Building the Kantorovich potential of five atoms on 12 sites of a honeycomb lattice

A finite lattice model has five atoms, at most one per site. Along two unit vectors at 60°, the sites are A (2,0), B (2,1), C (3,1), D (1,2), E (3,2), F (4,2), G (1,3), H (2,3), J (4,3), K (0,4), L (2,4), M (3,4):

  A
   B C
  D   E F
   G H   J
  K   L M

The soft-core pair energy 200/(1 + r⁶/8) is rounded to w = 178, 46, 22, 5, 2, 1, 1, 0, 0, 0 at squared distances r² = 1, 3, 4, 7, 9, 12, 13, 16, 19, 21. The mean occupations are ρ = A 0.2, B 0.2, C 0.4, D 0.2, E 0.8, F 0.8, G 0.2, H 0.4, J 0.8, K 0.2, L 0.4, M 0.4. A plan is a mixture of configurations (lists of occupied sites) with these means, and V is the least mean repulsion of any plan. No quantum state with these occupations has less.

The pair energies are
    B   C   D   E   F   G   H   J   K   L   M
A 178  46  46   5   1   5   2   0   1   0   0
B     178 178  46   5  46  22   1   5   2   1
C          46 178  46  22  46   5   2   5   2
D              22   2 178  46   1  46   5   1
E                 178  46 178  46   5  46  22
F                       5  46 178   1  22  46
G                         178   2 178  46   5
H                              22  46 178  46
J                                   1  46 178
K                                      22   2
L                                         178

Given any potential u on the sites, call a configuration's repulsion minus its sum of u its net energy. If c is the lowest of the 792 net energies, averaging gives V ≥ c + Σ u_i ρ_i. Start from the Hartree potential Σ_{j≠i} w_ij ρ_j, rounded: u = A 70, B 204, C 263, D 149, E 374, F 352, G 224, H 364, J 281, K 80, L 251, M 289. The lowest is CDFHM, with c = 327 − 263 − 149 − 352 − 364 − 289 = −1090, so V ≥ −1090 + 1417.8 = 327.8.

If every lowest configuration has at most k atoms in a set S, but ρ(S) > k, raising u on S by δ gains δ(ρ(S) − k), until a fuller configuration ties. Each step scans many sets for an S with a large gain. It lists the configurations that are lowest, then one that ties with them soonest and its present net energy.
1. S = EFHJL has ρ = 3.2 but gets 2 from CDFHM. BFHJL has 4 there, at 522 − 204 − 352 − 364 − 281 − 251 = −930, so δ = 160/2 = 80. Now u = (70, 204, 263, 149, 454, 432, 224, 444, 361, 80, 331, 289), c = −1250, V ≥ 423.8.
2. S = AEFJK has ρ = 2.8 but gets at most 2 from BFHJL, CDFHM. BEFJL has 3 there, at 570 − 204 − 454 − 432 − 361 − 331 = −1212, so δ = 38. Now u = (108, 204, 263, 149, 492, 470, 224, 444, 399, 118, 331, 289), c = −1326, V ≥ 454.2.
3. S = CEJM has ρ = 2.4 but gets at most 2 from BEFJL, BFHJL. CEGJL has 3 there, at 442 − 263 − 492 − 224 − 399 − 331 = −1267, so δ = 59. Now u = (108, 204, 322, 149, 551, 470, 224, 444, 458, 118, 331, 348), c = −1444, V ≥ 477.8.
4. S = ACDEFJKM has ρ = 3.8 but gets 3 from BEFJL, CEGJL. CFHJM has 4 there, at 615 − 322 − 470 − 444 − 458 − 348 = −1427, so δ = 17. Now u = (125, 204, 339, 166, 568, 487, 224, 444, 475, 135, 331, 365), c = −1495, V ≥ 491.4.
5. S = ADEFGH has ρ = 2.6 but gets 2 from BEFJL, CEGJL, CFHJM. AEGJL has 3 there, at 242 − 125 − 568 − 224 − 475 − 331 = −1481, so δ = 14. Now u = (139, 204, 339, 180, 582, 501, 238, 458, 475, 135, 331, 365), c = −1523, V ≥ 499.8.
6. S = EFGJKM has ρ = 3.2 but gets 3 from AEGJL, BEFJL, CEGJL, CFHJM, DEFJL. AEFGM has 4 there, at 313 − 139 − 582 − 501 − 238 − 365 = −1512, so δ = 11. Now u = (139, 204, 339, 180, 593, 512, 249, 458, 486, 146, 331, 376), c = −1556, V ≥ 502.
7. S = K has ρ = 0.2 but gets none from AEFGM, AEGJL, BEFJL, CEGJL, CFHJM, DEFJL, EFGJL. CFHJK has 1 there, at 393 − 339 − 512 − 458 − 486 − 146 = −1548, so δ = 8. Now u = (139, 204, 339, 180, 593, 512, 249, 458, 486, 154, 331, 376), c = −1556, V ≥ 503.6.
8. S = EH has ρ = 1.2 but gets 1 from AEFGM, AEGJL, BEFJL, CEGJL, CFHJK, CFHJM, CFHKM, DEFJL, EFGJL. BEHJM has 2 there, at 562 − 204 − 593 − 458 − 486 − 376 = −1555, so δ = 1. Now u = (139, 204, 339, 180, 594, 512, 249, 459, 486, 154, 331, 376), c = −1557, V ≥ 503.8.

No set is short now, yet the lowest configurations still can't be mixed into ρ. Maximizing over all potentials at once, a linear program, gives u = (144, 210, 365, 186, 616, 514, 231, 442, 486, 145, 303, 367), c = −1559 and V ≥ 507.8. Its lowest configurations do yield a plan, which attains that bound:
probability | configuration | repulsion | sum of u
0.2 | AEFHM | 5 + 1 + 2 + 0 + 178 + 178 + 22 + 46 + 46 + 46 = 524 | 2083
0.2 | BEFJL | 46 + 5 + 1 + 2 + 178 + 46 + 46 + 178 + 22 + 46 = 570 | 2129
0.2 | CEGJM | 178 + 22 + 5 + 2 + 46 + 46 + 22 + 2 + 5 + 178 = 506 | 2065
0.2 | CFHJK | 46 + 46 + 5 + 2 + 46 + 178 + 1 + 22 + 46 + 1 = 393 | 1952
0.2 | DEFJL | 22 + 2 + 1 + 5 + 178 + 46 + 46 + 178 + 22 + 46 = 546 | 2105
Hence V = 0.2·524 + 0.2·570 + 0.2·506 + 0.2·393 + 0.2·546 = 507.8, which is 200.56 below the mean field, Σ_{i<j} w_ij ρ_i ρ_j = 708.36. Relative to that 200.56, the gap was 90% initially, 27% after step 2, 8.2% after step 4, 2.9% after step 6 and 2.0% after step 8.